Rotating before bounding: eight Pauli strings on three qubits

Each site has a spin ½ with Pauli matrices X, Y, Z, and a string is a product of these. Enclose the lowest eigenvalue E₀ of
  (a) H = −Y₂ − X₃ + Y₃ + Y₁X₂ + X₁Z₃ − X₁Y₃ − Z₁Y₃ + Z₁Z₂Z₃
  (b) H = −2Y₂ − X₃ + 2Y₃ + 2Y₁X₂ + 2X₁Z₃ − X₁Y₃ − 2Z₁Y₃ + 2Z₁Z₂Z₃
  (c) H = 3Y₂ + 2X₃ + 2Y₃ − 4Y₁X₂ + 2X₁Z₃ − 4X₁Y₃ + Z₁Y₃ + Z₁Z₂Z₃

Bounds, including intermediate ones, are rounded outwards (lower ones down, upper ones up). Percentages come from the rounded numbers as printed.

(a) A sum Σ aP of mutually anticommuting strings squares to Σ a², so it is at least −√(Σ a²). Splitting the terms into such groups,
  Y₁X₂ − X₁Y₃ − Z₁Y₃ ≥ −√(1 + 1 + 1) = −√3
  −X₃ + X₁Z₃ + Z₁Z₂Z₃ + Y₃ ≥ −√(1 + 1 + 1 + 1) = −2
  −Y₂ ≥ −1
and E₀ ≥ −3 − √3 ≥ −4.7321.

A unitary U = exp(iθG/2) keeps the spectrum but changes this bound, so G and θ can be chosen to improve it. A string P that anticommutes with G becomes U†PU = cP + i·sPG, where c = cos θ and s = sin θ. G = Z₁X₂Z₃ with c = 0.6, s = 0.8 sends
  −Y₂ → −0.6Y₂ − 0.8Z₁Z₂Z₃, −X₃ → −0.6X₃ − 0.8Z₁X₂Y₃, Y₃ → 0.6Y₃ − 0.8Z₁X₂X₃, Y₁X₂ → 0.6Y₁X₂ − 0.8X₁Z₃, X₁Z₃ → 0.6X₁Z₃ + 0.8Y₁X₂, −Z₁Y₃ → −0.6Z₁Y₃ + 0.8X₂X₃, Z₁Z₂Z₃ → 0.6Z₁Z₂Z₃ − 0.8Y₂
and gives H′ = −1.4Y₂ − 0.2Z₁Z₂Z₃ − 0.6X₃ − 0.8Z₁X₂Y₃ + 0.6Y₃ − 0.8Z₁X₂X₃ + 1.4Y₁X₂ − 0.2X₁Z₃ − X₁Y₃ − 0.6Z₁Y₃ + 0.8X₂X₃.

Grouping again,
  1.4Y₁X₂ − 1.4Y₂ − 0.8Z₁X₂X₃ − 0.8Z₁X₂Y₃ ≥ −2.281
  −0.6X₃ − 0.2X₁Z₃ − 0.2Z₁Z₂Z₃ + 0.6Y₃ ≥ −0.895
  0.8X₂X₃ − X₁Y₃ − 0.6Z₁Y₃ ≥ −1.415
so E₀ ≥ −4.591.

For an upper bound, use the original H and take the state (unnormalized, with Z = 1 on ↑):
  (2 − i)|↑↑↑⟩ − 2i|↑↑↓⟩ + 2i|↑↓↑⟩ + (−3 + i)|↓↑↑⟩ + 2i|↓↑↓⟩ + (−1 − 3i)|↓↓↑⟩ − 4|↓↓↓⟩ on sites 1, 2 and 3, with ⟨Y₂⟩ = 44/53, ⟨X₃⟩ = 16/53, ⟨Y₃⟩ = −44/53, ⟨X₁Y₃⟩ = 36/53, ⟨X₁Z₃⟩ = ⟨Y₁X₂⟩ = −18/53, ⟨Z₁Y₃⟩ = 28/53, ⟨Z₁Z₂Z₃⟩ = −15/53
This gives ⟨H⟩ = −44/53 − 16/53 − 44/53 − 18/53 − 18/53 − 36/53 − 28/53 − 15/53 = −219/53 ≤ −4.1320.

Hence −4.591 ≤ E₀ ≤ −4.1320, a gap of 11% of the trial energy's depth below the spectrum's mean (at 0). Numerically (uncertified) E₀ ≈ −4.1770, so the lower bound has 90% of the slack.

(b) Grouping the terms,
  2Y₁X₂ − X₁Y₃ − 2Z₁Y₃ ≥ −√(4 + 1 + 4) = −3
  −X₃ + 2X₁Z₃ + 2Z₁Z₂Z₃ + 2Y₃ ≥ −√(1 + 4 + 4 + 4) = −√13
  −2Y₂ ≥ −2
and E₀ ≥ −5 − √13 ≥ −8.6056.

G = Z₁X₂Z₃ with c = 0.6, s = 0.8 sends
  −2Y₂ → −1.2Y₂ − 1.6Z₁Z₂Z₃, −X₃ → −0.6X₃ − 0.8Z₁X₂Y₃, 2Y₃ → 1.2Y₃ − 1.6Z₁X₂X₃, 2Y₁X₂ → 1.2Y₁X₂ − 1.6X₁Z₃, 2X₁Z₃ → 1.2X₁Z₃ + 1.6Y₁X₂, −2Z₁Y₃ → −1.2Z₁Y₃ + 1.6X₂X₃, 2Z₁Z₂Z₃ → 1.2Z₁Z₂Z₃ − 1.6Y₂
and gives H′ = −2.8Y₂ − 0.4Z₁Z₂Z₃ − 0.6X₃ − 0.8Z₁X₂Y₃ + 1.2Y₃ − 1.6Z₁X₂X₃ + 2.8Y₁X₂ − 0.4X₁Z₃ − X₁Y₃ − 1.2Z₁Y₃ + 1.6X₂X₃.
G = X₁X₃ with c = 0.6, s = 0.8 sends
  1.2Y₃ → 0.72Y₃ + 0.96X₁Z₃, −1.6Z₁X₂X₃ → −0.96Z₁X₂X₃ + 1.28Y₁X₂, 2.8Y₁X₂ → 1.68Y₁X₂ + 2.24Z₁X₂X₃, −0.4X₁Z₃ → −0.24X₁Z₃ + 0.32Y₃, −X₁Y₃ → −0.6X₁Y₃ − 0.8Z₃
and gives H″ = −2.8Y₂ − 0.4Z₁Z₂Z₃ − 0.6X₃ − 0.8Z₁X₂Y₃ + 1.04Y₃ + 0.72X₁Z₃ + 1.28Z₁X₂X₃ + 2.96Y₁X₂ − 0.6X₁Y₃ − 0.8Z₃ − 1.2Z₁Y₃ + 1.6X₂X₃.

Grouping again,
  2.96Y₁X₂ − 2.8Y₂ + 1.28Z₁X₂X₃ − 0.8Z₁X₂Y₃ ≥ −4.346
  −0.6X₃ + 0.72X₁Z₃ − 0.4Z₁Z₂Z₃ + 1.04Y₃ ≥ −1.457
  1.6X₂X₃ − 0.8Z₃ − 0.6X₁Y₃ − 1.2Z₁Y₃ ≥ −2.237
so E₀ ≥ −8.04.

For an upper bound, use the original H and take the state:
  (2 − i)|↑↑↑⟩ − i|↑↑↓⟩ + 2i|↑↓↑⟩ − |↑↓↓⟩ + (−4 + i)|↓↑↑⟩ + 3i|↓↑↓⟩ + (−1 − 4i)|↓↓↑⟩ − 5|↓↓↓⟩ on sites 1, 2 and 3, with ⟨Y₂⟩ = 70/79, ⟨X₃⟩ = 18/79, ⟨Y₃⟩ = −64/79, ⟨X₁Y₃⟩ = 32/79, ⟨X₁Z₃⟩ = −38/79, ⟨Y₁X₂⟩ = −18/79, ⟨Z₁Y₃⟩ = 64/79, ⟨Z₁Z₂Z₃⟩ = −15/79
This gives ⟨H⟩ = −2·(70/79) − 18/79 + 2·(−64/79) + 2·(−18/79) + 2·(−38/79) − 32/79 − 2·(64/79) + 2·(−15/79) = −588/79 ≤ −7.4430.

Hence −8.04 ≤ E₀ ≤ −7.4430, a gap of 8.0% of the trial energy's depth below the spectrum's mean (at 0). Numerically E₀ ≈ −7.5256, so the lower bound has 86% of the slack.

(c) Grouping the terms,
  −4Y₁X₂ − 4X₁Y₃ + Z₁Y₃ ≥ −√(16 + 16 + 1) = −√33
  2X₃ + 2X₁Z₃ + Z₁Z₂Z₃ + 2Y₃ ≥ −√(4 + 4 + 1 + 4) = −√13
  3Y₂ ≥ −3
and E₀ ≥ −3 − √13 − √33 ≥ −12.3502.

G = Y₁ with c = 0.96, s = −0.28 sends
  2X₁Z₃ → 1.92X₁Z₃ + 0.56Z₁Z₃, −4X₁Y₃ → −3.84X₁Y₃ − 1.12Z₁Y₃, Z₁Y₃ → 0.96Z₁Y₃ − 0.28X₁Y₃, Z₁Z₂Z₃ → 0.96Z₁Z₂Z₃ − 0.28X₁Z₂Z₃
and gives H′ = 3Y₂ + 2X₃ + 2Y₃ − 4Y₁X₂ + 1.92X₁Z₃ + 0.56Z₁Z₃ − 4.12X₁Y₃ − 0.16Z₁Y₃ + 0.96Z₁Z₂Z₃ − 0.28X₁Z₂Z₃.
G = Y₁Z₂ with c = 0.96, s = 0.28 sends
  3Y₂ → 2.88Y₂ − 0.84Y₁X₂, −4Y₁X₂ → −3.84Y₁X₂ − 1.12Y₂, 1.92X₁Z₃ → 1.8432X₁Z₃ − 0.5376Z₁Z₂Z₃, 0.56Z₁Z₃ → 0.5376Z₁Z₃ + 0.1568X₁Z₂Z₃, −4.12X₁Y₃ → −3.9552X₁Y₃ + 1.1536Z₁Z₂Y₃, −0.16Z₁Y₃ → −0.1536Z₁Y₃ − 0.0448X₁Z₂Y₃, 0.96Z₁Z₂Z₃ → 0.9216Z₁Z₂Z₃ + 0.2688X₁Z₃, −0.28X₁Z₂Z₃ → −0.2688X₁Z₂Z₃ + 0.0784Z₁Z₃
and gives H″ = 1.76Y₂ − 4.68Y₁X₂ + 2X₃ + 2Y₃ + 2.112X₁Z₃ + 0.384Z₁Z₂Z₃ + 0.616Z₁Z₃ − 0.112X₁Z₂Z₃ − 3.9552X₁Y₃ + 1.1536Z₁Z₂Y₃ − 0.1536Z₁Y₃ − 0.0448X₁Z₂Y₃.

Grouping again,
  −4.68Y₁X₂ + 2.112X₁Z₃ − 3.9552X₁Y₃ ≥ −6.482
  1.76Y₂ + 0.384Z₁Z₂Z₃ + 1.1536Z₁Z₂Y₃ ≥ −2.14
  2X₃ + 0.616Z₁Z₃ − 0.112X₁Z₂Z₃ + 2Y₃ ≥ −2.897
  −0.1536Z₁Y₃ − 0.0448X₁Z₂Y₃ ≥ −0.16
so E₀ ≥ −11.679.

For an upper bound, use the original H and take the state:
  (2 − 5i)|↑↑↑⟩ − 6|↑↑↓⟩ + (−4 − i)|↑↓↑⟩ + 3i|↑↓↓⟩ + (−1 + 3i)|↓↑↑⟩ + |↓↑↓⟩ + (5 + 2i)|↓↓↑⟩ − 5i|↓↓↓⟩ on sites 1, 2 and 3, with ⟨Y₂⟩ = −31/39, ⟨X₃⟩ = −1/3, ⟨Y₃⟩ = −35/39, ⟨X₁Y₃⟩ = 29/39, ⟨X₁Z₃⟩ = −3/13, ⟨Y₁X₂⟩ = 43/78, ⟨Z₁Y₃⟩ = −7/39, ⟨Z₁Z₂Z₃⟩ = −5/39
This gives ⟨H⟩ = 3·(−31/39) + 2·(−1/3) + 2·(−35/39) − 4·(43/78) + 2·(−3/13) − 4·(29/39) − 7/39 − 5/39 = −421/39 ≤ −10.7948.

Hence −11.679 ≤ E₀ ≤ −10.7948, a gap of 8.2% of the trial energy's depth below the spectrum's mean (at 0). Numerically E₀ ≈ −10.8578, so the lower bound has 93% of the slack.